Casimir bounds for spins 3/2 on a 14-site fragment of the simple cubic lattice

All 14 sites have spin s = 3/2. H = Σ J Sᵢ·Sⱼ over 17 bonds:
J = 1 on 1–2, 1–3, 2–4, 3–4, 3–5, 3–12, 4–6, 5–6, 7–8, 7–9, 8–10, 9–10, 9–12, 9–13, 10–14, 11–12, 13–14
Bound E₀, the lowest of its 2.7×10⁸ energies, by splitting H into solvable pieces.

Bounds are rounded outwards (lower ones down, upper ones up). Gaps, the slack and its shares come from the printed numbers.

If H is a sum of pieces, E₀ is at least the sum of their lowest eigenvalues. S(A) sums the spins on the sites A, so S(A)² = Σ s(s+1) + 2Σ Sᵢ·Sⱼ. Two such spins of sizes a and b, coupled to c (written a ⊗ b → c), have S(A)·S(B) = [c(c+1) − a(a+1) − b(b+1)]/2. Images are under the 8 symmetries generated by (7 13)(8 14), (1 5)(2 6) and (1 7)(2 8)(3 9)(4 10)(5 13)(6 14).

Minimizing each bond, E₀ ≥ −17×(3/2)×(3/2 + 1) = −63.75. That would need S₃·S(1,4,5,12) = −4×3.75 = −15, below its minimum −10.5.

A star is a site with some of its neighbours. A linear program shares the couplings among stars:
  S₃·S(1,4,5,12) ≥ −(3/2)×(6 + 1) = −10.5; likewise S₉·S(7,10,12,13)
  S₂·S(1,4) ≥ −(3/2)×(3 + 1) = −6; likewise S₆·S(4,5), S₈·S(7,10) and S₁₄·S(10,13)
  S₁₁·S₁₂ ≥ −(3/2)×(3/2 + 1) = −3.75
So E₀ ≥ −2×10.5 − 4×6 − 3.75 = −48.75. Bicliques such as S(1,4)·S(2,3) gain nothing.

Any state's mean energy bounds E₀ from above. A collinear state with 2, 3, 6, 8, 9, 11, 14 down satisfies every bond and gives −17×2.25 = −38.25. In a coupled state Sᵢ acts as gᵢS(A) (projection theorem), with g = 1 at first. Joining A to B adds the energy K times the product S(A)·S(B), where K = Σ J gᵢgⱼ over the bonds between them:
  Align S(1,4) to 3: g = 1/2.
  Align S(3,6,11) to 9/2: g = 1/3.
  Align S(10,13) to 3: g = 1/2.
  S(3,6,11) with S₅, 9/2 ⊗ 3/2 → 3: product (12 − 24.75 − 3.75)/2 = −8.25, K = 2×1×(1/3) = 2/3, energy −5.5; g scales by (24.75 − 8.25)/12 = 11/8 and −3/8.
  S₂ with S(3,5,6,11), 3/2 ⊗ 3 → 9/2: product (24.75 − 3.75 − 12)/2 = 4.5, K = 0, energy 0; g scales by (3.75 + 4.5)/24.75 = 1/3 and 2/3.
  S(1,4) with S(2,3,5,6,11), 3 ⊗ 9/2 → 3/2: product (3.75 − 12 − 24.75)/2 = −16.5, K = 2×1×(1/3)×(1/2) + 3×1×(11/36)×(1/2) = 19/24, energy −13.0625; g scales by (12 − 16.5)/3.75 = −6/5 and 11/5.
  S(10,13) with S₁₄, 3 ⊗ 3/2 → 3/2: product (3.75 − 12 − 3.75)/2 = −6, K = 2×1×(1/2) = 1, energy −6; g scales by (12 − 6)/3.75 = 8/5 and −3/5.
  S(1…6,11) with S₉, 3/2 ⊗ 3/2 → 3: product (12 − 3.75 − 3.75)/2 = 2.25, K = 0, energy 0; g scales by 1/2 and 1/2.
  S(1…6,9,11) with S₁₂, 3 ⊗ 3/2 → 3/2: product (3.75 − 12 − 3.75)/2 = −6, K = 2×1×(121/360) + 1×(1/2) = 211/180, energy −211/30; g scales by (12 − 6)/3.75 = 8/5 and −3/5.
  S₇ with S(10,13,14), 3/2 ⊗ 3/2 → 3: product (12 − 3.75 − 3.75)/2 = 2.25, K = 0, energy 0; g scales by 1/2 and 1/2.
  S(1…6,9,11,12) with S(7,10,13,14), 3/2 ⊗ 3 → 3/2: product (3.75 − 3.75 − 12)/2 = −6, K = 1×(1/2)×(4/5) + 2×1×(2/5)×(4/5) = 1.04, energy −6.24; g scales by (3.75 − 6)/3.75 = −3/5 and 8/5.
  S(1…7,9…14) with S₈, 3/2 ⊗ 3/2 → 0: product (0 − 3.75 − 3.75)/2 = −3.75, K = 1×(4/5) + 1×(16/25) = 1.44, energy −5.4.
So E₀ ≤ −5.5 − 13.0625 − 6 − 211/30 − 6.24 − 5.4 < −43.235, with S = 0.

method | certified E₀ | relative gap to −46.188
17 bonds | ≥ −63.750 | 38%
+ 42 stars | ≥ −48.750 | 5.5%
+ 4 bicliques | ≥ −48.750 | 5.5%
+ mixtures of S(A)², S(B)², S(A)·S(B) on pairs, ≤ 6 connected sites, stars or bicliques (0.1 s) | ≥ −48.750 | 5.5%
SDP, ⟨O†O⟩ ≥ 0 for O linear in the spins (28 moments, <0.1 s) | ≥ −63.751 | 38%
SDP, O quadratic (888 moments, 1 s) | ≥ −46.352 | 0.36%
collinear | ≤ −38.250 | 17%
coupled | ≤ −43.235 | 6.4%
matrix-product state (80 multiplets kept, S = 0, 1 s) | ≤ −46.188 | 0

Uncertified ⟨Sᵢ·Sⱼ⟩, averaged over images, in the matrix-product state (coupled state in brackets): −3.05 (−2.88) on 1–2, −2.61 (−2.40) on 1–3, −2.73 (−2.67) on 2–4, −2.52 (−2.22) on 3–4, −2.23 (−2.51) on 3–12, −3.11 (−2.02) on 11–12. The last split's slack, −46.188 + 48.75 = 2.562, divides among its pieces by how far their means in that state (from unrounded correlations) exceed their minima:
piece | mean | minimum | share with images
S₃·S(1,4,5,12) | −9.975 | −10.5 | 41%
S₂·S(1,4) | −5.783 | −6 | 34%
S₁₁·S₁₂ | −3.11 | −3.75 | 25%